The one-dimensional exponential model of [He–He–H]²⁺

Three electrons on a continuous line repel by w(r) = exp(−r/3), in atomic units. Fixed nuclei of charges 2, 2 and 1 at x = −1.5, 0 and 1.5 attract each with v(x) = −2 exp(−|x + 1.5|/3) − 2 exp(−|x|/3) − exp(−|x − 1.5|/3). E is the lowest quartet, and E′ the second quartet. Nuclear repulsion is not included.

Bounds, including those on v, orbital energies and Onsager's cost, are rounded outwards (lower ones down, upper ones up). Gaps and the percentage recovered come from the printed numbers.

Cutting the line at ±12 with Neumann conditions can only lower E, and v ≥ −0.109 outside. With one, two or three electrons out there, their repulsion dropped and the rest bounded as below, the energy is at least −5.500 − 0.109 = −5.609, −3.351 − 2 × 0.109 = −3.569 or −3 × 0.109 = −0.327. So a lower bound for |x| < 12 holds on the whole line, up to −5.609.

At the nuclei, v(−1.5) = −2 − 2 exp(−0.5) − exp(−1) = −3.581, v(0) = −2 exp(−0.5) − 2 − exp(−0.5) = −3.820 and v(1.5) = −2 exp(−1) − 2 exp(−0.5) − 1 = −2.949. Inside the cuts, orbitals 1 to 5 have energies of at least −3.351, −2.674, −2.061, −1.545, −1.151. Dropping w gives E ≥ −3.351 − 2.674 − 2.061 = −8.086.

Onsager: w is positive definite, so the three electrons with countercharges 1, 0.7 and 0.8 at −1.5, 0 and 1.5 have energy ≥ 0, self-terms included. In place of their repulsion, v becomes −exp(−|x + 1.5|/3) − 1.3 exp(−|x|/3) − 0.2 exp(−|x − 1.5|/3), at a cost of ½(3 + 1² + 0.7² + 0.8²)w(0) + 1.26w(1.5) + 0.8w(3) ≤ 3.624. The new levels inside the cuts give E ≥ −1.672 − 1.154 − 0.763 − 3.624 = −7.213, recovering 61% of w's effect (about 1.42).

A preliminary trial state gives E ≤ −6.66. Bazley's inequality w ≥ P[P(w + c)⁻¹P]⁻¹P − c holds for any projection P and shift c > 0. If P keeps the orbital products with energy under the cutoff −6.66 + 3c, all others stay at or above −6.66, and a finite matrix gives the bound. Projected singly, the pairs in the orbitals (1,2,3), even or odd under exchange, would trade means for harmonic means:
pair | number | ⟨w⟩ | 1/⟨1/(w + 0.02)⟩ − 0.02
(1,2) odd | 1 | 0.638 − 0.098 ≈ 0.540 | 0.500
(1,3) odd | 1 | 0.550 − 0.033 ≈ 0.517 | 0.473
(2,3) odd | 1 | 0.543 − 0.112 ≈ 0.431 | 0.351
First order is about −8.086 + 0.540 + 0.517 + 0.431 ≈ −6.598. The cutoff −6.6 keeps five quartets and gives −6.678. The best trial state's main configurations in the first eight orbitals have these uncertified weights.
orbitals | energy | in that matrix's lowest state | in the best trial state
(1,2,3) | −3.351 − 2.674 − 2.061 = −8.086 | 0.9416 | 0.9302
(1,3,4) | −3.351 − 2.061 − 1.545 = −6.957 | 0.0292 | 0.0344
(1,2,5) | −3.351 − 2.674 − 1.151 = −7.176 | 0.0287 | 0.0344
(1,2,4) | −3.351 − 2.674 − 1.545 = −7.570 | 0.0005 | 0.0003
all others | – | under 0.0005 | 0.0007

Rayleigh–Ritz with walls at ±12 gives upper bounds, and gaps are relative to w's effect, 1.42.
c | cutoff | Neumann states | lower | upper | gap | time
0.02 | −6.6 | 5 | −6.678 | −6.660 | 1.3% | 30 ms
0.2 | −6.06 | 13 | −6.671 | −6.660 | 0.77% | 30 ms
0.5 | −5.16 | 34 | −6.6634 | −6.6607 | 0.19% | 40 ms
1 | −3.66 | 117 | −6.66186 | −6.66126 | 0.042% | 50 ms
2 | −0.66 | 619 | −6.66151 | −6.66140 | 0.0077% | 0.17 s
So −6.66151 ≤ E ≤ −6.66140. The trial state has ⟨Σw⟩ ≈ 1.35 and largest natural occupations 1.000, 0.999, 0.999, 0.001, with 1.22, 0.82 and 0.96 electrons nearest to x = −1.5, 0 and 1.5.

The same method encloses the other state.
state | bound without w (inside the cuts) | main orbitals and weight | lower | upper | minus E
second quartet | −7.570 | (1,2,4), 87% | −6.236375 | −6.236297 | [0.425025, 0.425213]

Moving the three nuclei gives:
spacings | nuclear repulsion | that plus E | E′ − E
0.5, 0.5 | 6w(0.5) + 2w(1) = 6.5120 | [−0.63632, −0.63616] | [0.41725, 0.41755]
1, 1 | 6w(1) + 2w(2) = 5.3260 | [−1.61028, −1.61014] | [0.41018, 0.41043]
1.5, 1.5 | 6w(1.5) + 2w(3) = 4.374943 | [−2.28657, −2.28645] | [0.425025, 0.425213]
2, 2 | 6w(2) + 2w(4) = 3.6077 | [−2.74315, −2.74299] | [0.42682, 0.42713]
3, 3 | 6w(3) + 2w(6) = 2.4779 | [−3.22490, −3.22481] | [0.34856, 0.34891]
The total falls at each step outwards.